A band-filling lower bound for the infinite-U Hubbard model on the two-leg ladder at n = 3/4

Spin-½ electrons move on an infinite one-dimensional lattice with sites A and B in each cell, and the operators c are projected so that no site is doubly occupied. Each cell's bonds, with the far end's cell offset in brackets, are of two types:
  α (legs): A–A(1), B–B(1), with t = 1
  β (rungs): A–B, with t = 0.5
Each site has three bonds.

  H = −Σ_bonds t T_ij,

with T_ij = Σ_σ (c†_iσ c_jσ + h.c.) and n_i = n_i↑ + n_i↓. There are n = 3/4 electrons per site, or 3/2 per cell, and e is the ground-state energy per site. How well does Pauli's principle for the projected operators bound e?

Bounds are rounded outwards (lower ones down, upper ones up), and a tiny safety margin can shift even round values. Gaps and percentages come from the printed numbers.

All sites are equivalent, so a ground state averaged over lattice symmetries and spin rotations has ⟨n_iσ⟩ = 3/8. The projected operators obey {c_iσ, c†_jσ} = δ_ij (1 − n_i,−σ), so a level ε of the hopping matrix holds at most 5/8 of an electron of each spin. For any μ,
  e ≥ 0.75μ + 2 avg f(ε), with f = min(0, τ) and τ = (5/8)(ε − μ),
where avg is the mean over the levels.

At wave number k the levels solve ε² + (4 cos k)ε + 1.75 + 2 cos 2k = 0. Let w sum the products of t over the walks of j steps from A to each site. By j:
    1: 1 on A(−1), A(1); 0.5 on B. Σw² = 2.25.
    2: 2.25 on A; 1 on A(−2), B(−1), B(1), A(2). Σw² = 9.0625.
    3: 3.75 on A(−1), A(1); 3.125 on B; 1.5 on B(−2), B(2); 1 on A(−3), A(3). Σw² = 44.390625.
    4: 9.0625 on A; 6.5 on B(−1), B(1); 5.5 on A(−2), A(2); 2 on B(−3), B(3); 1 on A(−4), A(4). Σw² = 60705/256.
The moment M_j = avg ε^j is (−1)^j w at the start, and M_2j = Σw². So M_2 = 2.25, M_4 = 9.0625, M_6 = 44.390625 and M_8 = 60705/256, and odd ones vanish.

A site's |t| add up to 2.5, so x = ε/2.5 lies in [−1, 1], and any polynomial p(x) ≤ f there gives a bound. It suffices that p ≤ 0 and p ≤ τ, which exact root isolation confirms. The mean of x^j is M_j/2.5^j, shown rounded where it is long.
  μ = 0.3: τ = 0.625ε − 0.1875, p = −0.639x² + 0.935x − 0.343, and 0.225 + 2(−0.343 − 0.639 × 0.36) gives e ≥ −0.9211.
  μ = 0.4: τ = 0.625ε − 0.25, p = 0.366x⁴ − 0.174x³ − 0.956x² + 1.081x − 0.318, and 0.3 + 2(−0.318 − 0.956 × 0.36 + 0.366 × 0.232) gives e ≥ −0.8545.
  μ = 0.7: τ = 0.625ε − 0.4375, p = 0.361x⁶ + 0.56x⁵ − 0.304x⁴ − 0.989x³ − 0.61x² + 1.429x − 0.448, and 0.525 + 2(−0.448 − 0.61 × 0.36 − 0.304 × 0.232 + 0.361 × 0.18182) gives e ≥ −0.8200.
For the last, with each entry rounded from its exact value:
ε | τ | f | p
−2.5 | −2.000 | −2.000 | −2.001
−1.875 | −1.609 | −1.609 | −1.610
−1.25 | −1.219 | −1.219 | −1.222
−0.625 | −0.828 | −0.828 | −0.830
0 | −0.438 | −0.438 | −0.448
0.625 | −0.047 | −0.047 | −0.145
1.25 | 0.344 | 0 | −0.005
1.875 | 0.734 | 0 | −0.036
2.5 | 1.125 | 0 | −0.001

Upper bounds come from trial states. Uncorrelated sites, filled at random, have energy 0. A Fermi sea with one fixed spin direction on each site (a net spin of 0.38 per site) gives e ≤ −0.4785. Matrix-product states of bond dimension 16, 40 and 100 give e ≤ −0.4833, −0.4888 and −0.4901. A gap is the distance from a lower bound to −0.4901, relative to the energy 0.4901 gained over the uncorrelated sites.

Higher degrees use longer walks:
highest degree allowed | μ | lower bound | gap | seconds
2 | 0.3 | −0.9211 | 88% | 0.2
4 | 0.4 | −0.8545 | 74% | 0.1
6 | 0.7 | −0.8200 | 67% | 0.2
8 | 0.67 | −0.8031 | 64% | 0.2
12 | 0.6 | −0.7936 | 62% | 0.2
16 | 0.58 | −0.7898 | 61% | 0.3
24 | 0.6 | −0.7862 | 60% | 0.6

Without the projection, the degree-24 bound on the free band is −1.2248, a gap of 150%. The table's last row closes 60% of that.

Anderson's bound instead spreads one cell of H − μN over equivalent terms of an operator h on the sites A0 B0 A1 B1 A2 B2, numbered from 1, and takes its lowest level over all particle numbers. Sites are named by position, so B1 is site B of cell 1. The best weights, at μ = 1.68, round to
  h = −2(T_13 + T_24 + T_35 + T_46)/4 − 0.23(T_12 + T_56)/2 − 0.27 T_34 − 1.51(n_1 + n_2 + n_5 + n_6)/4 − 1.85(n_3 + n_4)/2.
With 0, 1, 2, … electrons the lowest levels are about 0.00, −1.63, −2.88, −3.32, −3.636, −3.635, −3.36. The proved minimum gives e ≥ [−3.6360 + 1.68 × 1.5]/2 = −0.5580. A separate certificate, not shown, has less rounded coefficients, and its own minimum over all particle numbers gives −0.5578.
Below, n varies, and new upper bounds are from mean-field states.
n | no projection | degree 24 | cluster | upper bound
1/8 | −0.3069 | −0.3061 | −0.3126 | −0.2875
1/4 | −0.5768 | −0.5622 | −0.5688 | −0.4785
1/2 | −0.9624 | −0.8655 | −0.7625 | −0.6566
3/4 | −1.2248 | −0.7862 | −0.5578 | −0.4901
7/8 | −1.2946 | −0.4988 | −0.3126 | −0.2875
The cluster beats the degree-24 bound at n = 1/2, 3/4 and 7/8.

Result: −0.5578 ≤ e ≤ −0.4901, a gap of 14%. The lower bound comes from the separate certificate for the cluster. The best mean-field energy found, −0.4785, is too high by 0.0116 to 0.0793.